Covering a molecule with small reduced density matrices: 8 electrons in 7 orbitals of molecular silicon dioxide with its Si–O3 bond stretched to 3.30 Å

Molecular silicon dioxide (O₂Si, SMILES O=[Si]=O, with its heavy atoms numbered from the left), with its Si–O3 bond stretched from 1.49 to 3.30 Å. It lies along z. Bond lengths in Å: O1–Si 1.49. We keep 8 electrons in 7 localized RHF/cc-pVDZ orbitals, and freeze the other 22. Filled in the mean field: 1 = s(Si), 2 = px(O3), 3 = πx(O1–Si), 4 = πy(O1–Si). Empty: 5 = pz(O3), 6 = πx*(O1–Si), 7 = πy*(O1–Si).

H = Σ h_pq E_pq + ½ Σ (pq|rs)(E_pq E_rs − δ_qr E_ps), where E_pq = a_p†a_q + b_p†b_q, and a and b annihilate up and down electrons. Our bounds are for this finite model, defined by these rounded integrals, with h_pq = h_qp, (pq|rs) = (qp|rs) = (rs|pq) and all others zero. All energies are in millihartree.
h11 = −2348, h22 = −2220, h33 = −2933, h44 = −2933, h55 = −2244, h66 = −2211, h77 = −2210, h23 = 3, h26 = −2, h36 = −293, h47 = −293
(11|11) = 442, (11|22) = 188, (11|33) = 261, (11|44) = 261, (11|55) = 199, (11|66) = 351, (11|77) = 351, (22|22) = 801, (22|33) = 115, (22|44) = 115, (22|55) = 720, (22|66) = 148, (22|77) = 148, (33|33) = 615, (33|44) = 560, (33|55) = 119, (33|66) = 380, (33|77) = 357, (44|44) = 615, (44|55) = 119, (44|66) = 357, (44|77) = 380, (55|55) = 799, (55|66) = 154, (55|77) = 154, (66|66) = 373, (66|77) = 338, (77|77) = 373
(13|13) = 9, (14|14) = 9, (15|15) = 7, (16|16) = 64, (17|17) = 64, (25|25) = 40, (34|34) = 28, (36|36) = 92, (37|37) = 9, (46|46) = 9, (47|47) = 92, (56|56) = 1, (57|57) = 1, (67|67) = 18
(11|15) = −25, (11|26) = −2, (11|36) = −42, (11|47) = −42, (22|15) = 42, (22|26) = 12, (22|36) = −13, (22|47) = −13, (33|15) = −14, (33|23) = −2, (33|26) = −2, (33|36) = 142, (33|47) = 124, (44|15) = −14, (44|23) = −1, (44|26) = −2, (44|36) = 124, (44|47) = 142, (55|15) = 48, (55|26) = 11, (55|36) = −14, (55|47) = −14, (66|15) = −21, (66|26) = −2, (66|36) = 11, (66|47) = 16, (77|15) = −21, (77|26) = −2, (77|36) = 16, (77|47) = 11
(12|16) = −1, (12|25) = 3, (13|16) = −22, (13|35) = −1, (13|56) = 2, (14|17) = −22, (14|45) = −1, (14|57) = 2, (15|26) = 1, (15|36) = 3, (15|47) = 3, (16|25) = −1, (16|35) = 2, (16|56) = −7, (17|45) = 2, (17|57) = −7, (23|36) = −1, (23|47) = −1, (25|56) = 1, (34|37) = 9, (34|46) = 9, (34|67) = 12, (36|47) = 75, (37|46) = 9, (37|67) = −3, (46|67) = −3

We want to raise a lower bound on the energy E of the lowest singlet by treating small clusters of orbitals exactly. Which clusters should they be, and how much does it matter that they agree where they overlap? The variational 2-RDM (two-electron reduced density matrix) lower bound, or bootstrap, is a semidefinite program. Its unknowns are the one- and two-body moments (expectation values), and it minimizes ⟨H⟩ under conditions that the true state meets. The moments that it finds, the minimizer, need not be those of any state. They can be taken real, and averaged over spin rotations and the changes of orbitals' signs that leave H unchanged. We start with the sum rules ⟨N⟩ = 8, ⟨E_pq N⟩ = 8⟨E_pq⟩ and ⟨S²⟩ = 0, and with ⟨O†O⟩ ≥ 0 for every O that removes two electrons (the P condition), adds two (Q) or moves one (G). At each step we try several further conditions, and keep the cheapest that gains at least two thirds as much as the best.

For orbital 1, say, α1 = a1†a1, β1 = b1†b1, α1′ = 1 − α1, n1 = E11, m1 = 2 − n1, q1 = n1 − 1, S1 is its spin, and z1, s1 and d1 project on zero, single and double occupation. A configuration lists the number of electrons in each orbital. The upper bound comes from a trial state, here the lowest singlet eigenvector, at −12574.334. Its main configurations, with their weights rounded down, are 2222000 53.6%, 2022200 39.6%, 2211011 1.3%, 2011211 0.98%, 2202020 0.61%, 2220002 0.61%. Numbers are computed in floating point unless they are called proved. Proved bounds are rounded outwards. Unproved energies and gains can be off by 1 in their last digit, as we round them so that they add up. Working uses the printed numbers, an expectation value given without working uses the unrounded moments, and a 0 may be a small number rounded.

Step 1. P, Q and G give −12588.354, which leaves a gap of 14.020. We show a few of the moments, rounded, in units of 10⁻³. We mostly pick ones that differ a lot from the trial state's, or that a test below depends on.
moment | meaning | trial state | minimizer
s2 | px(O3) singly occupied | 0 | 278
s5 | pz(O3) singly occupied | 0 | 266
z1 | s(Si) empty | 14 | 35
S1·S2 | spin correlation of s(Si) and px(O3) | 0 | −51
S2·S3 | spin correlation of px(O3) and πx(O1–Si) | 0 | −47
E61² | a pair from s(Si) to πx*(O1–Si) | −158 | −248
E71² | a pair from s(Si) to πy*(O1–Si) | −158 | −251
Against the trial state, the minimizer changes the terms of H that move no electrons by −5.25. Among the others, it saves most on moving a pair from s(Si) to πy*(O1–Si) (−5.96), then a pair from s(Si) to πx*(O1–Si) (−5.77), then an electron from s(Si) to pz(O3) (−3.66).

Erdahl's T1 condition is ⟨O†O + OO†⟩ ≥ 0 for any sum O of products of three annihilators. The three-body terms cancel. T2 is like T1, but for products of a creator followed by two annihilators. The negative eigenvalues of the whole T1 matrix, over spin orbitals, add up to −1088 in those units, with most weight on products of the orbitals 157 (9%), 156 (9%), 136 (8%) and 147 (5%). Those of T2 add up to −4553, led by 2†16 (3%), 6†17 (3%), 1†15 (3%) and 2†17 (3%).

To find the numbered tests, we scan thousands of simple inequalities at the minimizer, and pick a few that it breaks, favouring short ones with a large estimated gain.

(1) X = q2 + q5, the electrons in px(O3) and pz(O3) less 2, takes integer values, so X² ≥ X.
⟨X⟩ = ⟨q2 + q5⟩ = 168 + (−81) = 87
⟨X²⟩ = ⟨2 − s2 − s5 + 2 q2q5⟩ = 2000 − 278 − 266 + 2(−721) = 14
⟨½X(X − 1)⟩ = ½(14) − ½(87) = −36.5, which is impossible. The trial state gives 0.2.

(2) W = 3 S1·S2 + 2 S1·S5 vanishes unless s(Si) has an unpaired electron. If only orbital 2 has one too, W ≥ −9/4, and if only 5 has, W ≥ −3/2. If both have, W is 5/4 in the quartet and −5/4 ± ½√7 in the doublets. So, rounding down, W ≥ −(21/8) s1.
⟨(21/8) s1 + 3 S1·S2 + 2 S1·S5⟩ = (21/8)(38) + 3(−51) + 2(−44) ≈ −141, which is impossible. The trial state gives 0.6.

We can ask that a few orbitals have a positive reduced density matrix, with only the electron numbers and spins that the other orbitals can complete. Its higher moments are new unknowns, shared with any other condition on those orbitals.
A condition's cost is its number of Lagrange multipliers: one for an equation or inequality, and r(r + 1)/2 for each spin block with r rows, which makes 3724 for P, Q and G. Its least eigenvalue is that of its matrix at the current minimizer, in the moments' units, with a row for each distinct product of operators. Its gain is the rise in the bound when we add it and solve again. A density matrix has a row for each allowed state. Higher moments are chosen to make the least eigenvalue as large as possible, even where kept conditions share them.
We rank the small sets of orbitals by an estimate of their gain, and try the leading ones and a few others.
condition | cost | least eigenvalue | gain
density matrix of {2,5} | 15 | −4.5 | 4.308
density matrix of {1,2,5} | 105 | −2.2 | 7.842
density matrix of {1,3,6} | 105 | −1.8 | 3.523
density matrix of {1,4,6} | 105 | −1.1 | 1.226
density matrix of {3,6,7} | 105 | −1.4 | 2.649
density matrix of {4,6,7} | 105 | −1.5 | 2.735
We keep the density matrix of {1,2,5}, and the gap falls to 6.178.

T2′ extends T2 by letting each of its two squares add its own single annihilators, on any of the same orbitals, to O. Braces limit O to some orbitals. Doublet or quartet limits O to that spin. Occupation probabilities are only the diagonal of a density matrix: each pattern of up and down electrons on the orbitals gets a nonnegative probability. Three-positivity is ⟨O†O⟩ ≥ 0 for every O with terms of degree one and three, with the three-body moments as new unknowns.
How much of that density matrix was needed? Each of these follows from it, and is tried in its place.
condition | cost | least eigenvalue | gain | part of its gain
occupation probabilities of {1,2,5} | 36 | −1.1 | 5.917 | 75%
T1 on {1,2,5} | 37 | −12 | 0.050 | 1%
quartet T2 on {1,2,5} | 45 | −29 | 2.456 | 31%
density matrices of {1,2}, {1,5} and {2,5} | 45 | −5.8 | 5.775 | 74%
T2′ on {1,2,5} | 606 | −29 | 2.564 | 33%
T1 on {1,2,5} plus T2′ on {1,2,5} | 643 | – | 2.564 | 33%
three-positivity on {1,2,5} | 1094 | −21 | 6.704 | 85%

Step 2. The unit is now 10⁻⁴.
moment | meaning | trial state | minimizer
s2 | px(O3) singly occupied | 1 | 1239
s5 | pz(O3) singly occupied | 4 | 1215
m1m3 | holes in s(Si) times holes in πx(O1–Si) | 16 | 399
n6n7 | electrons in πx*(O1–Si) times electrons in πy*(O1–Si) | 325 | 939
E71² | a pair from s(Si) to πy*(O1–Si) | −1576 | −2093

(3) An orbital that is empty or doubly occupied acts as a spin ½ (Anderson's pseudospin), which adding a pair flips. W = ¼[(n1 − 1)(n3 − 1) + (E13² + E31²)] is a product of the pseudospins of s(Si) and πx(O1–Si). It is ¼ or −¾ if neither is singly occupied, and otherwise 0. So W ≤ ¼(1 − s3).
⟨¼(1 − s3) − W⟩ = ⟨¼ m1 + ½ z3 − ¼ m1m3 − ½ E31²⟩ = ¼(493) + ½(149) − ¼(399) − ½(258) = −31, which is impossible. The trial state gives 46.

(4) This tests the amplitude for moving a pair from πx*(O1–Si) to πy*(O1–Si) with the T2 operators u = a6†a4a7, v = b6†b4a7 and w = b7†a4b6, writing (u,v) for ⟨u†v + vu†⟩.
(u,u) = ⟨α4α6′α7 + α4′α6α7′⟩ = ⟨α7 + α4′α6 − α4′α7 − α6α7⟩ = 435 + 105 − 318 − 237 = −15, which is already impossible
(v,v) = ⟨β4β6′α7 + β4′β6α7′⟩ = ⟨α7 + β4′β6 − β4′α7 − β6α7⟩ = 435 + 105 − 232 − 233 = 75
(w,w) = ⟨α4β6β7′ + α4′β6′β7⟩ = ⟨β6 − α4′β6 + α4′β7 − β6β7⟩ = 437 − 143 + 232 − 237 = 289
(u,v) = ⟨a4†b6†b4a6⟩ = −38
(u,w) = ⟨a7†b7†b6a6⟩ = 74
(v,w) = 0
For O = 5u + v − w, (O,O) = 25(−15) + 75 + 289 + 10(−38) − 10(74) − 2(0) = −1131, which is impossible. The trial state gives 1247.

An independent density matrix keeps its higher moments to itself, which matters only if it has two or more orbitals in common with another.
condition | cost | least eigenvalue | gain if independent | gain
density matrix of {1,3} | 15 | −15 | – | 0.040
density matrix of {1,2,7} | 105 | −1.9 | 0.027 | 0.027
density matrix of {1,3,6} | 105 | −5.1 | – | 0.828
density matrix of {1,4,7} | 105 | −5.2 | – | 0.791
density matrix of {1,6,7} | 105 | −5.9 | – | 2.155
density matrix of {4,6,7} | 105 | −5.6 | – | 0.609
We keep the density matrix of {1,6,7}, and the gap falls to 4.023.

Step 3.
moment | meaning | trial state | minimizer
d6 | πx*(O1–Si) doubly occupied | 194 | 232
s2 | px(O3) singly occupied | 1 | 1803
s5 | pz(O3) singly occupied | 4 | 1749
S2·S6 | spin correlation of px(O3) and πx*(O1–Si) | 0 | −379
E74² | a pair from πy(O1–Si) to πy*(O1–Si) | −1975 | −2223

The negative eigenvalues of T1 add up to −3665, led by 236 (14%), 457 (6%), 246 (5%) and 356 (4%). Those of T2 add up to −17276, led by 7†26 (3%), 6†26 (3%), 5†36 (3%) and 6†57 (2%).

(5) The spin of px(O3) can couple to πx*(O1–Si) only while that holds one electron, and S2·S6 is −¾ in a singlet and ¼ in a triplet. So S2·S6 ≥ −¾ s6.
⟨¾ s6 + S2·S6⟩ = ¾(376) + (−379) = −97, which is impossible. The trial state gives 211.

condition | cost | least eigenvalue | gain if independent | gain
density matrix of {2,6} | 15 | −19 | – | 0.055
density matrix of {1,3,6} | 105 | −3.4 | 0.292 | 0.392
density matrix of {1,4,7} | 105 | −3.0 | 0.235 | 0.333
density matrix of {3,5,6} | 105 | −7.3 | – | 0.050
density matrix of {3,6,7} | 105 | −6.0 | 0.504 | 0.520
density matrix of {4,6,7} | 105 | −6.0 | 0.557 | 0.573
We keep the density matrix of {4,6,7}, and the gap falls to 3.450.

Step 4.
moment | meaning | trial state | minimizer
s2 | px(O3) singly occupied | 1 | 1492
s5 | pz(O3) singly occupied | 4 | 1496
S2·S5 | spin correlation of px(O3) and pz(O3) | 0 | −941
E63² | a pair from πx(O1–Si) to πx*(O1–Si) | −1983 | −2244
E74² | a pair from πy(O1–Si) to πy*(O1–Si) | −1975 | −2116
Against the trial state, the minimizer changes the terms of H that move no electrons by −1.95. Among the others, it saves most on moving a pair from πx(O1–Si) to πx*(O1–Si) (−2.40), then a pair from πy(O1–Si) to πy*(O1–Si) (−1.30), then a pair from s(Si) to πy*(O1–Si) (−1.24).

(6) X = α2 + β2 + α5 + β5 + α7 − 2 takes integer values, so X(X − 1) ≥ 0.
⟨½X(X − 1)⟩ = ⟨3 − 2 α2 − 2 β2 − 2 α5 − 2 β5 − 2 α7 + α2β2 + α2α5 + β2α5 + α2β5 + β2β5 + α2α7 + β2α7 + α5β5 + α5α7 + β5α7⟩ = 30000 − 2(5680) − 2(5680) − 2(4341) − 2(4341) − 2(401) + 4934 + 76 + 704 + 704 + 76 + 223 + 334 + 3593 + 114 + 97 = −31, which is impossible. The trial state gives 1.3.

condition | cost | least eigenvalue | gain if independent | gain
density matrix of {1,3,6} | 105 | −3.0 | 0.160 | 0.295
density matrix of {2,5,7} | 105 | −1.6 | 0.049 | 0.051
density matrix of {3,5,6} | 105 | −10 | – | 0.066
density matrix of {3,5,7} | 105 | −6.3 | – | 0.022
density matrix of {3,6,7} | 105 | −5.0 | 0.392 | 0.413
We keep the density matrix of {3,6,7}, and the gap falls to 3.037.

Step 5.
moment | meaning | trial state | minimizer
d6 | πx*(O1–Si) doubly occupied | 194 | 243
s2 | px(O3) singly occupied | 1 | 797
S2·S5 | spin correlation of px(O3) and pz(O3) | 0 | −466
S2·S6 | spin correlation of px(O3) and πx*(O1–Si) | 0 | −202
E63² | a pair from πx(O1–Si) to πx*(O1–Si) | −1983 | −2191

The negative eigenvalues of T1 add up to −2849, led by 236 (14%), 457 (10%), 157 (6%) and 256 (5%). Those of T2 add up to −14044, led by 5†36 (3%), 2†47 (3%), 7†26 (3%) and 6†57 (2%).

(7) W = 2 S3·S6 + S2·S6 vanishes unless πx*(O1–Si) has an unpaired electron. If only orbital 3 has one too, W ≥ −3/2, and if only 2 has, W ≥ −¾. If both have, W is ¾ in the quartet and −¾ ± ½√3 in the doublets. So, rounding down, W ≥ −(13/8) s6.
⟨(13/8) s6 + 2 S3·S6 + S2·S6⟩ = (13/8)(283) + 2(−175) + (−202) ≈ −92, which is impossible. The trial state gives 47.

condition | cost | least eigenvalue | gain if independent | gain
density matrix of {1,3,6} | 105 | −1.8 | 0.182 | 0.257
density matrix of {1,4,7} | 105 | −2.6 | 0.203 | 0.273
density matrix of {2,3,6} | 105 | −3.7 | 0.108 | 0.112
density matrix of {3,5,6} | 105 | −9.9 | 0.056 | 0.058
We keep the density matrix of {1,4,7}, and the gap falls to 2.764.

These five additions cost 525. Leaving out each addition in turn would lose 3.449, 1.735, 0.429, 0.537 and 0.273. For comparison, P, Q and G would leave 1.853 with the density matrices of all triples at a cost of 3675, or 3.351 with all of T1 at a cost of 6958, or 0.885 with all of T2′ at a cost of 74781.

For the conditions that we kept, the Lagrange multipliers write H as a constant plus terms with nonnegative expectation values (a sum-of-squares certificate, too long to print). Rounding them and the trial state, checking in exact arithmetic and rounding the result outwards proves −12577.099 ≤ E ≤ −12574.333.
Evaluating the certificate in the trial state shows where the remaining gap is, rounded so as to add up: 0.213 in P, 0.581 in Q, 1.385 in G, 0.045 in the density matrix of {1,2,5}, 0.145 in the density matrix of {1,6,7}, 0.057 in the density matrix of {4,6,7}, 0.280 in the density matrix of {3,6,7} and 0.058 in the density matrix of {1,4,7}.